Finite-size gap criteria for a 5-state chain with a matrix-product ground state

On an infinite chain with the states |0⟩, |1⟩, |2⟩, |3⟩, |4⟩, Ω has amplitudes ⋯A(s₁)A(s₂)⋯, where
A(0) = [[1,0,0], [0,2,0], [0,0,1]]
A(1) = [[0,0,2], [1,0,0], [0,−1,0]]
A(2) = [[0,0,0], [0,0,0], [0,0,1]]
A(3) = [[0,1,0], [0,0,−2], [1,0,0]]
A(4) = [[1,0,0], [0,−1,0], [0,0,1]]
In H = Σhᵢ, each h projects 2 adjacent sites on the kernel of their density matrix in Ω. Bound the bulk gap Δ.

All bounds are rounded outwards (lower ones down, upper ones up). The percentage width comes from the printed bounds, as does the factor after “at least”, which is rounded down.

The entries of A(s₁)A(s₂) give the 2-site states that occur in Ω:
(1,1): |00⟩ + |04⟩ + 2|13⟩ + |31⟩ + |40⟩ + |44⟩
(1,2): |03⟩ − 2|11⟩ + 2|30⟩ − |34⟩ + |43⟩
(1,3): 2|01⟩ + 2|10⟩ + 2|12⟩ + 2|14⟩ − 2|33⟩ + 2|41⟩
(2,1): 2|01⟩ + |10⟩ + |14⟩ − 2|33⟩ − |41⟩
(2,2): 4|00⟩ − 2|04⟩ + |13⟩ + 2|31⟩ − 2|40⟩ + |44⟩
(2,3): −4|03⟩ + 2|11⟩ − 2|30⟩ − 2|32⟩ − 2|34⟩ + 2|43⟩
(3,1): |03⟩ − |11⟩ + |23⟩ + |30⟩ + |34⟩ + |43⟩
(3,2): −|01⟩ − 2|10⟩ + |14⟩ − |21⟩ + |33⟩ − |41⟩
(3,3): |00⟩ + |02⟩ + |04⟩ + 2|13⟩ + |20⟩ + |22⟩ + |24⟩ + 2|31⟩ + |40⟩ + |42⟩ + |44⟩
They span 9 of 25 dimensions. Products of length 2 span all 3×3 matrices and 3 sites have exactly 9 zero-energy states. So on any longer stretch those differ only by their end indices, and Ω is the infinite chain's only one. The range of h is the orthogonal complement, spanned by these orthogonal vectors (squared norms in brackets):
φ₁ = |02⟩ − |20⟩ (2); φ₂ = |04⟩ − |40⟩ (2); φ₃ = |22⟩ − |24⟩ (2); φ₄ = |02⟩ + |20⟩ − |22⟩ − |24⟩ (4); φ₅ = |00⟩ + |04⟩ − 2|13⟩ + |31⟩ + |40⟩ − |42⟩ (9); φ₆ = |13⟩ + |31⟩ − |42⟩ − 3|44⟩ (12); φ₇ = 8|00⟩ + 3|02⟩ + 2|04⟩ + |13⟩ + 3|20⟩ + 3|22⟩ + 3|24⟩ − 11|31⟩ + 2|40⟩ − |42⟩ − 3|44⟩ (240); φ₈ = 22|00⟩ − 18|02⟩ + 13|04⟩ − 11|13⟩ − 18|20⟩ − 18|22⟩ − 18|24⟩ + |31⟩ + 13|40⟩ + 71|42⟩ − 27|44⟩ (8010)
φ₉ = |01⟩ + |33⟩ (2); φ₁₀ = 2|12⟩ − |14⟩ − |41⟩ (6); φ₁₁ = |01⟩ − 2|10⟩ − |14⟩ − |33⟩ + |41⟩ (8); φ₁₂ = 3|01⟩ + 18|10⟩ − 8|12⟩ − 23|14⟩ − 72|21⟩ − 3|33⟩ + 7|41⟩ (6168)
φ₁₃ = |11⟩ + |30⟩ (2); φ₁₄ = 2|23⟩ − |34⟩ − |43⟩ (6); φ₁₅ = 2|03⟩ + |11⟩ − |30⟩ − |34⟩ + |43⟩ (8); φ₁₆ = 18|03⟩ − 3|11⟩ − 8|23⟩ + 3|30⟩ − 72|32⟩ + 7|34⟩ − 23|43⟩ (6168)

H² is H plus anticommutators, and only those of overlapping terms can be negative. Projectors obey {h₁,h₂} ≥ −c(h₁ + h₂), where c² is the largest eigenvalue x < 1 of h₁h₂. Its distinct blocks with such an x above 0:
On the 47 states connected to |000⟩ h₁ and h₂ have ranks 32 and 32; x = 0.784
On the 39 states connected to |001⟩ h₁ and h₂ have ranks 24 and 24; x = 0.818
So c ≤ 0.905: H² ≥ (1 − 2c)H has coefficient −0.81 and fails.

Finite-size criteria. Let εₘ be the least nonzero level of m consecutive terms. Here ε₃ ≥ 0.0975, so for weights wⱼ the translates of (Σwⱼhⱼ)² sum to at least ε₃(Σwⱼ)²H/3, by Cauchy–Schwarz. That sum counts the products of terms n apart with weight qₙ = Σwⱼwⱼ₊ₙ. Compared with q₁H², it lacks only products of commuting terms, which are ≥ 0, and h² = h bounds its excess.
Knabe's flat weights: w = (1, 1, 1), q = (3, 2, 1), so 2H² + H ≥ (3²/3)·0.0975H, which is empty unless ε₃ > 1/3.
Gosset and Mozgunov's j(m + 1 − j): w = (3, 4, 3), q = (34, 24, 9), so 24H² + 10H ≥ (10²/3)·0.0975H, which is empty unless ε₃ > 3/10.

The transfer map E(X) = ΣA(s)XA(s)ᵀ is [[2,1,4], [1,5,4], [1,1,3]] on X₁₁,X₂₂,X₃₃ and [[1,−2,2], [−1,1,−2], [1,−2,2]] on X₁₂,X₂₃,X₃₁ (likewise transposed). From x²(x − 7)(x² − 3x + 1)(x² − 4x − 3)² = 0 its top eigenvalue is λ = 7, with left eigenvector L = diag(1, 2, 3) and right R = diag(4, 8, 3). The next in modulus is 4.65, so the correlation length is 2.44.

Upper bound. Superpose, with phases zˣ = e^(ikx), the states in which site x has B in place of A, where B(0) = 2e₁₃ + e₂₁ − e₃₂, B(1) = −3e₁₂ + 3e₂₃, B(2) = 0, B(3) = 3e₂₂, B(4) = 2e₁₃ in matrix units eᵢⱼ. A term of H feels only the copies with B under it, and each φ with N ≠ 0 contributes:
φ | N = ⟨φ|BA + zAB⟩ | tr(N†LNR)/‖φ‖²
φ₁ | 2e₁₃ + ze₃₂ | 18
φ₂ | (1+z)e₂₁ + (1+z)e₃₂ | 32 + 32 cos k
φ₄ | 2e₁₃ − ze₃₂ | 9
φ₅ | (−8+9z)e₁₃ + (−1+z)e₂₁ + (−1+z)e₃₂ | 499/9 − (496/9) cos k
φ₆ | (−2−3z)e₁₃ + 6e₂₁ − 6ze₃₂ | 397/4 + 3 cos k
φ₇ | (28−15z)e₁₃ + (−20+14z)e₂₁ + (−14+17z)e₃₂ | 3887/48 − (2303/30) cos k
φ₈ | (82+45z)e₁₃ + (5+31z)e₂₁ + (−31+13z)e₃₂ | 7.647 + (2638/4005) cos k
φ₉ | −2e₁₂ + (−4+6z)e₂₃ − e₃₁ | 178 − 144 cos k
φ₁₀ | (−1+3z)e₁₂ + (3+z)e₂₃ | 70/3 − 2 cos k
φ₁₁ | (5−5z)e₁₂ + (−1−3z)e₂₃ + (−1+2z)e₃₁ | 65 − (103/2) cos k
φ₁₂ | (−197−75z)e₁₂ + (−15−13z)e₂₃ + (−3−18z)e₃₁ | 45229/771 + (20003/514) cos k
φ₁₃ | (−3+z)e₁₁ + (3−z)e₂₂ − ze₃₃ | 209/2 − 60 cos k
φ₁₄ | −2e₁₁ + (3+3z)e₂₂ − 2ze₃₃ | 170/3 + 48 cos k
φ₁₅ | (3−z)e₁₁ + (−4+4z)e₂₂ + (4−7z)e₃₃ | 1137/8 − 130 cos k
φ₁₆ | (−1+3z)e₁₁ + (24+192z)e₂₂ + (36+29z)e₃₃ | 100.2 + (6926/257) cos k
The sum 1031 − 369.9 cos k, over λ²tr(LR) = 1421, is the energy per site: 0.4652 at k = 0. Copies 0,1,2,3 sites apart overlap by 326/203, 880/1421, 702/1421, 0.320, and the Fourier sum of all overlaps is the squared norm per site, 5.742. So Δ ≤ 0.0811. The single mode Σₓe^(ikx)(Oₓ − ⟨O⟩)Ω with O = |0⟩⟨1| and k = 0 gives 0.499. Optimizing B on 1, 2, 3 sites (36, 180, 900 parameters, 6 s) gives Δ ≤ 0.0483, 0.0439, 0.0432 at k = 0.

The lower bounds from each length follow, but no length makes a finite-size criterion positive. A semidefinite program also finds a γ for which H² − γH splits into positive m-term pieces and positive distant products, so Δ ≥ γ.
m | largest matrix | εₘ ≥ | unknowns in the program | γ | seconds
2 | 47 | 0.0954 | 56 | fails (≈ −0.50) | 0.06
3 | 219 | 0.0975 | 2322 | 0.0118 | 5

So 0.0118 ≤ Δ ≤ 0.0432, a width of 73% of the upper bound. The level ε₃ exceeds Δ by a factor of at least 2.2.